Which solvable potential comes closest to a shifted logarithmic potential?

In the continuum in three dimensions, H = −∇² + V(r) (ħ = 1, mass ½), with V(r) = 50 ln(1 + r). With n radial nodes, bound the levels (n = 0, ℓ = 0), (n = 0, ℓ = 1), (n = 1, ℓ = 0) and (n = 2, ℓ = 0) by pointwise comparison with solvable potentials. Errors, in brackets, are relative to the kinetic energy.

Bounds are rounded outwards (lower ones down, upper ones up). Errors and the gap come from the printed numbers.

Let U be V plus the centrifugal term. If U − W ≥ c everywhere, min–max puts each level above c plus W's level, and U − W ≤ c puts it below. Each c is proved in interval arithmetic, for rounded parameters. Only some of the forms tried are listed. On each side the last is the best, leaving aside any that barely improves on a simpler one. Errors are measured from the middle of the node count's interval.

For n = 0, ℓ = 0, U = 50 ln(1 + r), and a validated node count gives 27.288 < E < 27.289, with a kinetic energy near 7.86.
- The Coulomb form, W = s(s − 1)/r² − b/r, has the level −b²/(2n + 2s)². With s = 1 and b = 5.24: W = −5.24/r and U − W ≥ 29.893, tightest at r ≈ 0.38. Adding −(5.24/2)² ≈ −6.864 gives E ≥ 23.02 (54%).
- The Pöschl–Teller form, W = α²s(s − 1)/sinh²(αr) − α²b(b + 1) sech²(αr), has the level −α²(b − s − 2n)² if b > s + 2n. With α = 1.5, s = 0.93 and b = 3.2: W = −0.146475/sinh²(1.5r) − 30.24 sech²(1.5r) and U − W ≥ 38.341, tightest at r ≈ 0.19 and 0.64. Adding −(1.5·2.27)² ≈ −11.594 gives E ≥ 26.74 (7.0%).
- From below, the search found no gain from moving s away from 1 in the Coulomb form.
- The oscillator form, W = s(s − 1)/r² + b²r², has the level b(4n + 2s + 1). With s = 1 and b = 5.63: W = 31.6969r² and U − W ≤ 12.365, tightest at r ≈ 0.52. Adding 5.63·3 ≈ 16.890 gives E ≤ 29.26 (25%).
- The trigonometric Rosen–Morse form, W = s(s − 1)α²/sin²(αr) − bα cot(αr), has the level −b²/(2n + 2s)² + α²(n + s)² inside a wall at π/α. With α = 2.2, s = 1.37 and b = 6.18: W = 2.453396/sin²(2.2r) − 13.596 cot(2.2r) and U − W ≤ 24.496, tightest at r ≈ 0.21 and 0.70. Adding 3.014² − (6.18/2.74)² ≈ 3.997 gives E ≤ 28.50 (15%).
- From above, the search found no gain from moving s away from 1 in the oscillator form.
The gap is 22%. This is how far the two best curves lie from U:
r | 0.12 | 0.26 | 0.46 | 0.72 | 1
probability inside r | 2% | 15% | 49% | 85% | 97%
Pöschl–Teller, below | 1.08 | 0.20 | 0.27 | 0.08 | 1.81
trigonometric Rosen–Morse, above | 4.56 | 0.19 | 0.49 | 0.01 | 3.49

For n = 0, ℓ = 1, U = 50 ln(1 + r) + 2/r², and a validated node count gives 37.423 < E < 37.424, with a kinetic energy near 10.3.
- Coulomb, with s = 2 and b = 12.5: W = 2/r² − 12.5/r and U − W ≥ 44.26, tightest at r ≈ 0.64. Adding −(12.5/4)² ≈ −9.77 gives E ≥ 34.4 (29%).
- Pöschl–Teller, with α = 0.96, s = 1.85 and b = 5.85: W = 1.449216/sinh²(0.96r) − 36.930816 sech²(0.96r) and U − W ≥ 51.943, tightest at r ≈ 0.40 and 0.95. Adding −(0.96·4)² ≈ −14.746 gives E ≥ 37.19 (2.3%).
- Oscillator, with s = 2 and b = 4.32: W = 2/r² + 18.6624r² and U − W ≤ 17.49, tightest at r ≈ 0.76. Adding 4.32·5 ≈ 21.60 gives E ≤ 39.1 (16%).
- Trigonometric Rosen–Morse, with α = 1.3, s = 2.6 and b = 14.8: W = 7.0304/sin²(1.3r) − 19.24 cot(1.3r) and U − W ≤ 34.463, tightest at r ≈ 0.42 and 0.96. Adding 3.38² − (14.8/5.2)² ≈ 3.324 gives E ≤ 37.79 (3.6%).

For n = 1, ℓ = 0, U = 50 ln(1 + r), and a validated node count gives 43.305 < E < 43.306, with a kinetic energy near 11.4.
- Pöschl–Teller, with α = 1, s = 0.91 and b = 6.1: W = −0.0819/sinh²(r) − 43.31 sech²(r) and U − W ≥ 52.659, tightest at r ≈ 0.18 and 1.2. Adding −(1·3.19)² ≈ −10.176 gives E ≥ 42.48 (7.2%).
- Oscillator, with s = 1 and b = 3.55: W = 12.6025r² and U − W ≤ 22.06, tightest at r ≈ 1.0. Adding 3.55·7 ≈ 24.85 gives E ≤ 47.0 (32%).
- Trigonometric Rosen–Morse, with α = 1.4, s = 1.65 and b = 11: W = 2.1021/sin²(1.4r) − 15.4 cot(1.4r) and U − W ≤ 35.61, tightest at r ≈ 0.23 and 1.2. Adding 3.71² − (11/5.3)² ≈ 9.46 gives E ≤ 45.1 (16%).

For n = 2, ℓ = 0, U = 50 ln(1 + r), and a validated node count gives 54.50 < E < 54.51, with a kinetic energy near 13.5.
- Pöschl–Teller, with α = 0.78, s = 0.89 and b = 8.78: W = −0.05956236/sinh²(0.78r) − 52.24233456 sech²(0.78r) and U − W ≥ 62.49, tightest at r ≈ 0.19 and 1.6. Adding −(0.78·3.89)² ≈ −9.21 gives E ≥ 53.2 (9.7%).
- Oscillator, with s = 1 and b = 2.68: W = 7.1824r² and U − W ≤ 29.71, tightest at r ≈ 1.4. Adding 2.68·11 ≈ 29.48 gives E ≤ 59.2 (35%).
- Trigonometric Rosen–Morse, with α = 1, s = 2 and b = 17: W = 2/sin²(r) − 17 cot(r) and U − W ≤ 45.44, tightest at r ≈ 0.28 and 1.7. Adding 4² − (17/8)² ≈ 11.48 gives E ≤ 57.0 (18%).

By these comparisons, the step from (n = 0, ℓ = 1) up to (n = 1, ℓ = 0) is between 4.6 and 8.0, which proves their order.